Spin conditions in density-matrix bounds: MgBe, (4e, 8o)

The bond length is set to 2.41 Å. H is the Coulomb Hamiltonian of 4 electrons in the 8 natural orbitals of a CASSCF/def2-SVP solution, averaged equally over ³B₁ and ¹A₁, with 6 inner orbitals (4 a₁, 1 b₁, 1 b₂) kept full. This finite model is defined by its integrals in double precision, and its lower bounds say nothing about the continuum.

Orbitals (C2v labels; main atomic weights):
1 (a₁): σ; Be 2s 48%, Mg 3s 47%
2 (a₁): σ*; Be 2s 47%, Mg 3s 45%
3 (b₁): π; Be 2p 59%, Mg 3p 41%
4 (a₁): σ; Be 2p 59%, Mg 3p 35%
5 (b₂): π; Be 2p 77%, Mg 3p 20%
6 (b₁): π*; Mg 3p 59%, Be 2p 41%
7 (b₂): π*; Mg 3p 75%, Be 2p 22%
8 (a₁): σ*; Mg 3p 59%, Be 2p 32%

The determinant Φ with occupations |21100000⟩ and unpaired spins up lies at −214.0403 hartree. E is H's lowest triplet eigenvalue, in millihartree (mEh) from there, and −E will be called the correlation energy. How much does each way of imposing the spin tighten the lower bound, and can the bounds order the triplet and the singlet of this H?

Energy bounds are rounded outwards (lower ones down, upper ones up). The gaps and percentages that follow come from the printed numbers.

⟨H⟩ is linear in the one- and two-electron density matrices (the moments), so its minimum under conditions that every state obeys is a lower bound, here certified in interval arithmetic. The minimizing moments are called the optimum. With annihilators a, occupations n = a†a and their total N, ⟨B†B⟩ ≥ 0 for any linear combination B of monomials aa (D), a†a† (Q) or a†a (G). For aaa (T1) or a†aa (T2), the three-electron terms cancel in ⟨B†B + BB†⟩ ≥ 0. T2′ is ⟨B†B + CC†⟩ ≥ 0, where C is of type a†aa and B adds single annihilators to it.

Full CI (96 ³B₁ functions) gives a state Ψ with the leading weights |21100000⟩ 0.879, |11110000⟩ 0.029, |12000100⟩ 0.022, |01102000⟩ 0.013, |01120000⟩ 0.010, |20010100⟩ 0.0098 and occupations 1.860, 0.988, 0.969, 0.066, 0.040, 0.054, 0.012, 0.012. Ψ proves E ≤ −52.428 and is numerically exact, so a lower bound's gap to that is its own slack. The lowest singlet (¹A₁, led by |22000000⟩ 0.806, |20020000⟩ 0.074) is at most −92.569 and the lowest quintet (⁵A₂, led by |11101000⟩ 0.915, |10111000⟩ 0.021) is at most 47.4.

With only ⟨X(N − 4)⟩ = 0, for X = 1 or a†a, every spin is admitted, so the singlet caps the bound at −92.569. ⟨X(S_z − 1)⟩ = 0 admits every S ≥ 1. ⟨S²⟩ = 2 on spin-averaged moments admits mixtures, such as 2/3 singlet and 1/3 quintet (2/3×0 + 1/3×6 = 2). Those trial states give 2/3×(−92.569) + 1/3×47.4 ≈ −45.9, which is above E, so this mixture does no harm. One can also fix ⟨S²⟩ together with any S_z of the triplet. In the top component, S_z = 1, which is Ψ's and has 3 ↑ and 1 ↓ electrons, ⟨S₋S₊⟩ = 2 − 1×2 = 0, so ⟨XS₊⟩ = 0 as well.

Lower bounds on E, with gaps over the correlation energy (– was not run):
imposed | moments | DQG | DQG+T1 | DQG+T1+T2′ | seconds | ⟨S²⟩ at DQG
no spin | 352 | −102.1 (95%) | −101.1 (93%) | −93.0 (77%) | 0.08/0.2/1.4 | 0.10
S², averaged | 352 | −74.1 (41%) | −71.68 (37%) | −60.48 (15%) | 0.08/0.2/1.2 | 2.00
S_z = 1 alone | 876 | −56.05 (6.9%) | −55.54 (5.9%) | – | 0.5/0.9 | 2.03
S², S_z = 0 | 876 | −73.3 (40%) | −71.06 (36%) | – | 0.5/0.8 | 2.00
S², S_z = 1, S₊ | 876 | −55.89 (6.6%) | −55.35 (5.6%) | −52.481 (0.10%) | 0.5/0.9/6.8 | 2.00

The top component closes 84% of the averaged DQG gap. In a true triplet, the projection theorem gives that component's n↑, n↓ = n/2 ± 1/2 ⟨s·S⟩ for an orbital with occupation n and spin s. At the DQG optima (uncertified):
orbital | n↑, n↓ in Ψ | top component | averaged n | averaged ⟨s·S⟩ | implied n↑, n↓
1 | 0.959, 0.901 | 0.956, 0.888 | 1.739 | 0.108 | 0.924, 0.816
2 | 0.946, 0.042 | 0.942, 0.048 | 1.132 | 0.810 | 0.971, 0.161
3 | 0.960, 0.009 | 0.904, 0.013 | 0.664 | 0.733 | 0.699, −0.035
4 | 0.052, 0.014 | 0.089, 0.015 | 0.197 | 0.165 | 0.181, 0.016
5 | 0.019, 0.021 | 0.037, 0.022 | 0.186 | 0.174 | 0.180, 0.006
6 | 0.051, 0.003 | 0.051, 0.004 | 0.039 | 0.005 | 0.022, 0.017
7 | 0.007, 0.005 | 0.011, 0.006 | 0.027 | 0.004 | 0.016, 0.012
8 | 0.007, 0.005 | 0.010, 0.005 | 0.016 | 0.000 | 0.008, 0.008
No triplet has n₃↓ = −0.035.

With S_z = 1 alone, the DQG optimum breaks ⟨XS₊⟩ = 0 for X = a†₃↓a₃↑.
term of XS₊ | Ψ | that optimum
a†₁↑a†₃↓a₃↑a₁↓ | 0.000 | 0.000
a†₂↑a†₃↓a₃↑a₂↓ | −0.001 | 0.002
n₃↓ − n₃↑n₃↓ | 0.000 | 0.004
a†₃↓a†₄↑a₄↓a₃↑ | 0.000 | 0.002
a†₃↓a†₅↑a₅↓a₃↑ | 0.000 | 0.002
a†₃↓a†₆↑a₆↓a₃↑ | 0.000 | 0.000
a†₃↓a†₇↑a₇↓a₃↑ | 0.000 | 0.000
a†₃↓a†₈↑a₈↓a₃↑ | 0.000 | 0.000
sum | −0.001 (0 before rounding) | 0.010

Even in the top component, the DQG optimum violates T1, for example on orbitals 1 [σ], 3 [π] and 6 [π*]. For B = a₆↑a₃↑a₁↓ (braces are anticommutators), {B†, B} = n₁↓n₃↑n₆↑ + (1−n₁↓)(1−n₃↑)(1−n₆↑) = 1 − n₁↓ − n₃↑ − n₆↑ + n₁↓n₃↑ + n₁↓n₆↑ + n₃↑n₆↑ has the mean 0.001 in Ψ, but −0.003 in that optimum. Alone, this inequality gains next to nothing.

There too, the DQG optimum violates T2, for example on orbitals 3 [π] and 6 [π*]. For B = a†₃↓a₆↑a₃↑, {B†, B} = n₃↑(1−n₃↓)n₆↑ + (1−n₃↑)n₃↓(1−n₆↑) = n₃↓ − n₃↑n₃↓ + n₃↑n₆↑ − n₃↓n₆↑ has the mean 0.002 in Ψ, but −0.011 in that optimum. Alone, this inequality gives E ≥ −55.55, closing 9.8% of the gap.

With averaged moments, the DQG optimum violates T1, for example on orbitals 2 [σ*] and 4 [σ]. For B = a₄↑a₂↓a₂↑, {B†, B} = n₂↑n₂↓n₄↑ + (1−n₂↑)(1−n₂↓)(1−n₄↑) = 1 − n₂↑ − n₂↓ − n₄↑ + n₂↑n₂↓ + n₂↑n₄↑ + n₂↓n₄↑ has the mean 0.027 in the averaged Ψ, but −0.025 in that optimum.

The singlet is bounded with averaged moments and ⟨S²⟩ = 0. With the top component's bounds and the two trial energies, that encloses its height above the triplet.
conditions | singlet ≥ | at least | at most
DQG | −100.18 | −100.18 − (−52.428) = −47.752 | −92.569 − (−55.89) = −36.679
DQG+T1 | −99.13 | −99.13 − (−52.428) = −46.702 | −92.569 − (−55.35) = −37.219
DQG+T1+T2′ | −92.892 | −92.892 − (−52.428) = −40.464 | −92.569 − (−52.481) = −40.088
DQG proves that the singlet is the lower of the two in these orbitals, and the last rung pins the splitting to a width of 0.376, or 0.94% of the trial energies' difference.